Casimir bounds for a Heisenberg magnet in a field on an open ladder of three rungs

Site i has spin sᵢ and spin vector Sᵢ (ħ = 1). Enclose the lowest eigenvalue E₀ of
  (a) H = 2S₁·S₂ + S₁·S₃ + S₂·S₄ + S₃·S₄ + S₃·S₅ + S₄·S₆ + 2S₅·S₆ − (3/2)Σᵢ Sᵢᶻ, with spin 1/2 on sites 1, 2, 5 and 6; 1 on sites 3 and 4
  (b) H = 2S₁·S₂ + S₁·S₃ + S₂·S₄ + 2S₃·S₄ + S₃·S₅ + S₄·S₆ + 2S₅·S₆ − 3Σᵢ Sᵢᶻ, with all spins 3/2

Bounds are rounded outwards (lower ones down, upper ones up). Percentages come from the rounded numbers as printed.

(a) Giving each term its own lowest eigenvalue, E₀ ≥ −15. Larger blocks can do better, and the addition of angular momenta solves some of them.

If the spins of two groups of sites add up to p ≥ q, the scalar product of their spin vectors is at least −q(p + 1). Two groups of sites whose spins add up to p and q have, at total spin S, a scalar product of at least [S(S+1) − p(p+1) − q(q+1)]/2. When a block's field μ equals one of its allowed values of S, S(S+1)/2 − μS is least there. Allowing single bonds to take shares of the field, write H as the sum of the left sides in
  (1/2)S₁·S₂ ≥ −(1/2)·(1/2)·(3/2) = −3/8
  (3/2)[S₁·S₂ − (S₁ + S₂)ᶻ] ≥ (3/2)[(2 − 2·(3/4))/2 − 1] = −9/8
  S₁·S₃ ≥ −(1/2)·2 = −1
  S₂·S₄ ≥ −1
  (1/2)[S₃·S₄ − (S₃ + S₄)ᶻ] ≥ (1/2)[(2 − 2·2)/2 − 1] = −1
  (1/2)[S₃·S₄ − 2(S₃ + S₄)ᶻ] ≥ (1/2)[(6 − 2·2)/2 − 4] = −3/2
  S₃·S₅ ≥ −1
  S₄·S₆ ≥ −1
  (1/2)S₅·S₆ ≥ −3/8
  (3/2)[S₅·S₆ − (S₅ + S₆)ᶻ] ≥ −9/8
The shared terms add up: 1/2 + 3/2 = 2 for S₁·S₂, S₅·S₆; 1/2 + 1/2 = 1 for S₃·S₄; −1/2 − (1/2)·2 = −3/2 for S₃ᶻ, S₄ᶻ. So E₀ ≥ −19/2 = −9.5.

Allowing stars (a site with some of its neighbours), write H as the sum of the left sides in
  S₁·S₂ − (S₁ + S₂)ᶻ ≥ (2 − 2·(3/4))/2 − 1 = −3/4
  S₃·S₄ − (S₃ + S₄)ᶻ ≥ (2 − 2·2)/2 − 1 = −2
  S₅·S₆ − (S₅ + S₆)ᶻ ≥ −3/4
  (1/2)S₁·(S₂ + S₃) ≥ −(1/2)·(1/2)·(5/2) = −5/8
  (1/2)S₂·(S₁ + S₄) ≥ −5/8
  (1/2)[S₃·(S₁ + S₅) − (S₁ + S₃ + S₅)ᶻ] ≥ −1
  (1/2)[S₄·(S₂ + S₆) − (S₂ + S₄ + S₆)ᶻ] ≥ −1
  (1/2)S₅·(S₃ + S₆) ≥ −5/8
  (1/2)S₆·(S₄ + S₅) ≥ −5/8
Here 1 + 1/2 + 1/2 = 2 for S₁·S₂, S₅·S₆; −1 − 1/2 = −3/2 for S₁ᶻ, S₂ᶻ, S₃ᶻ, S₄ᶻ, S₅ᶻ, S₆ᶻ; 1/2 + 1/2 = 1 for S₁·S₃, S₂·S₄, S₃·S₅, S₄·S₆. So E₀ ≥ −8.

Allowing bipartite blocks (two groups with every bond between them), write H as the sum of the left sides in
  (3/5)[S₁·S₂ − (S₁ + S₂)ᶻ] ≥ (3/5)[(2 − 2·(3/4))/2 − 1] = −9/20
  (4/5)[S₅·S₆ − (S₅ + S₆)ᶻ] ≥ (4/5)[(2 − 2·(3/4))/2 − 1] = −3/5
  (1/2)S₁·(S₂ + S₃) ≥ −5/8
  (1/2)S₂·(S₁ + S₄) ≥ −5/8
  (1/10)[S₃·(S₁ + S₅) − (S₁ + S₃ + S₅)ᶻ] ≥ (1/10)[(2 − 2·2)/2 − 1] = −1/5
  (1/10)[S₄·(S₂ + S₆) − (S₂ + S₄ + S₆)ᶻ] ≥ −1/5
  (3/10)S₅·(S₃ + S₆) ≥ −(3/10)·(1/2)·(5/2) = −3/8
  (3/10)S₆·(S₄ + S₅) ≥ −3/8
  (2/5)[(S₁ + S₄)·(S₂ + S₃) − 2(S₁ + S₂ + S₃ + S₄)ᶻ] ≥ (2/5)[(6 − 2·(15/4))/2 − 4] = −19/10
  (3/5)[(S₃ + S₆)·(S₄ + S₅) − (S₃ + S₄ + S₅ + S₆)ᶻ] ≥ (3/5)[(2 − 2·(15/4))/2 − 1] = −9/4
Here 3/5 + 1/2 + 1/2 + 2/5 = 2 for S₁·S₂; −3/5 − 1/10 − (2/5)·2 = −3/2 for S₁ᶻ, S₂ᶻ; 4/5 + 3/10 + 3/10 + 3/5 = 2 for S₅·S₆; −4/5 − 1/10 − 3/5 = −3/2 for S₅ᶻ, S₆ᶻ; 1/2 + 1/10 + 2/5 = 1 for S₁·S₃, S₂·S₄; 1/10 + 3/10 + 3/5 = 1 for S₃·S₅, S₄·S₆; −1/10 − (2/5)·2 − 3/5 = −3/2 for S₃ᶻ, S₄ᶻ; 2/5 + 3/5 = 1 for S₃·S₄. So E₀ ≥ −38/5 = −7.6.

For an upper bound, take the state with
  S₁ + S₄ + S₅ (spin 2) and S₂ + S₃ + S₆ (spin 2) coupled to spin 1 up, with scalar product −5 and ⟨S₁ᶻ⟩ = ⟨S₂ᶻ⟩ = ⟨S₅ᶻ⟩ = ⟨S₆ᶻ⟩ = 1/8, ⟨S₃ᶻ⟩ = ⟨S₄ᶻ⟩ = 1/4
In a group of sites at its largest spin p, Sᵢ acts as sᵢ/p times the group's spin, and an inner bond gives sᵢsⱼ. The moments follow from a rule: if spins p and q are coupled to total spin S with Sᶻ = S, the first has the mean z component [S(S+1) + p(p+1) − q(q+1)]/(2S + 2). This gives ⟨H⟩ = 2·(−5/16) − 5/8 − 5/8 − 5/4 − 5/8 − 5/8 + 2·(−5/16) − 3/2 = −13/2 = −6.5.

Hence −7.6 ≤ E₀ ≤ −6.5, a gap of 17% of the trial energy's depth below the spectrum's mean (at 0). Numerically (uncertified) E₀ ≈ −6.8299, so the lower bound has 70% of the slack.

(b) Term by term, E₀ ≥ −129/2.

Allowing single bonds to take shares of the field, write H as the sum of the left sides in
  2[S₁·S₂ − (S₁ + S₂)ᶻ] ≥ 2[(2 − 2·(15/4))/2 − 1] = −15/2
  S₁·S₃ − (S₁ + S₃)ᶻ ≥ (2 − 2·(15/4))/2 − 1 = −15/4
  S₂·S₄ − (S₂ + S₄)ᶻ ≥ −15/4
  S₃·S₄ ≥ −(3/2)·(5/2) = −15/4
  S₃·S₄ − (S₃ + S₄)ᶻ ≥ −15/4
  S₃·S₅ − (S₃ + S₅)ᶻ ≥ −15/4
  S₄·S₆ − (S₄ + S₆)ᶻ ≥ −15/4
  2[S₅·S₆ − (S₅ + S₆)ᶻ] ≥ −15/2
Here −2 − 1 = −3 for S₁ᶻ, S₂ᶻ; −1 − 1 − 1 = −3 for S₃ᶻ, S₄ᶻ; 1 + 1 = 2 for S₃·S₄; −1 − 2 = −3 for S₅ᶻ, S₆ᶻ. So E₀ ≥ −75/2 = −37.5.

Allowing stars, write H as the sum of the left sides in
  (7/4)[S₁·S₂ − (S₁ + S₂)ᶻ] ≥ (7/4)[(2 − 2·(15/4))/2 − 1] = −105/16
  (1/4)[S₁·S₂ − 2(S₁ + S₂)ᶻ] ≥ (1/4)[(6 − 2·(15/4))/2 − 4] = −19/16
  (3/8)[S₁·S₃ − 2(S₁ + S₃)ᶻ] ≥ (3/8)[(6 − 2·(15/4))/2 − 4] = −57/32
  (3/8)[S₂·S₄ − 2(S₂ + S₄)ᶻ] ≥ −57/32
  (3/4)[S₃·S₄ − 2(S₃ + S₄)ᶻ] ≥ (3/4)[(6 − 2·(15/4))/2 − 4] = −57/16
  (3/8)[S₃·S₅ − 2(S₃ + S₅)ᶻ] ≥ −57/32
  (3/8)[S₄·S₆ − 2(S₄ + S₆)ᶻ] ≥ −57/32
  (7/4)[S₅·S₆ − (S₅ + S₆)ᶻ] ≥ −105/16
  (1/4)[S₅·S₆ − 2(S₅ + S₆)ᶻ] ≥ −19/16
  (5/8)S₃·(S₁ + S₄ + S₅) ≥ −(5/8)·(3/2)·(11/2) = −165/32
  (5/8)S₄·(S₂ + S₃ + S₆) ≥ −165/32
Here 7/4 + 1/4 = 2 for S₁·S₂, S₅·S₆; −7/4 − (1/4)·2 − (3/8)·2 = −3 for S₁ᶻ, S₂ᶻ; 3/8 + 5/8 = 1 for S₁·S₃, S₂·S₄, S₃·S₅, S₄·S₆; −(3/8)·2 − (3/4)·2 − (3/8)·2 = −3 for S₃ᶻ, S₄ᶻ; 3/4 + 5/8 + 5/8 = 2 for S₃·S₄; −(3/8)·2 − 7/4 − (1/4)·2 = −3 for S₅ᶻ, S₆ᶻ. So E₀ ≥ −73/2 = −36.5.

Allowing bipartite blocks, write H as the sum of the left sides in
  S₁·S₂ − 2(S₁ + S₂)ᶻ ≥ (6 − 2·(15/4))/2 − 4 = −19/4
  S₅·S₆ − (S₅ + S₆)ᶻ ≥ −15/4
  (S₁ + S₄)·(S₂ + S₃) − (S₁ + S₂ + S₃ + S₄)ᶻ ≥ (2 − 2·12)/2 − 1 = −12
  (S₃ + S₆)·(S₄ + S₅) − 2(S₃ + S₄ + S₅ + S₆)ᶻ ≥ (6 − 2·12)/2 − 4 = −13
Here 1 + 1 = 2 for S₁·S₂, S₅·S₆, S₃·S₄; −1·2 − 1 = −3 for S₁ᶻ, S₂ᶻ; −1 − 1·2 = −3 for S₅ᶻ, S₆ᶻ, S₄ᶻ, S₃ᶻ. So E₀ ≥ −67/2 = −33.5.

For an upper bound, take the state with
  S₂ + S₃ + S₆ (spin 9/2) and S₁ + S₄ + S₅ (spin 9/2) coupled to spin 2 up, with scalar product −87/4 and ⟨S₁ᶻ⟩ = ⟨S₂ᶻ⟩ = ⟨S₃ᶻ⟩ = ⟨S₄ᶻ⟩ = ⟨S₅ᶻ⟩ = ⟨S₆ᶻ⟩ = 1/3
This gives ⟨H⟩ = 2·(−29/12) − 29/12 − 29/12 + 2·(−29/12) − 29/12 − 29/12 + 2·(−29/12) − 3·2 = −181/6 ≤ −30.1666.

Hence −33.5 ≤ E₀ ≤ −30.1666, a gap of 11% of the trial energy's depth below the spectrum's mean (at 0). Numerically E₀ ≈ −31.4800, so the lower bound has 61% of the slack.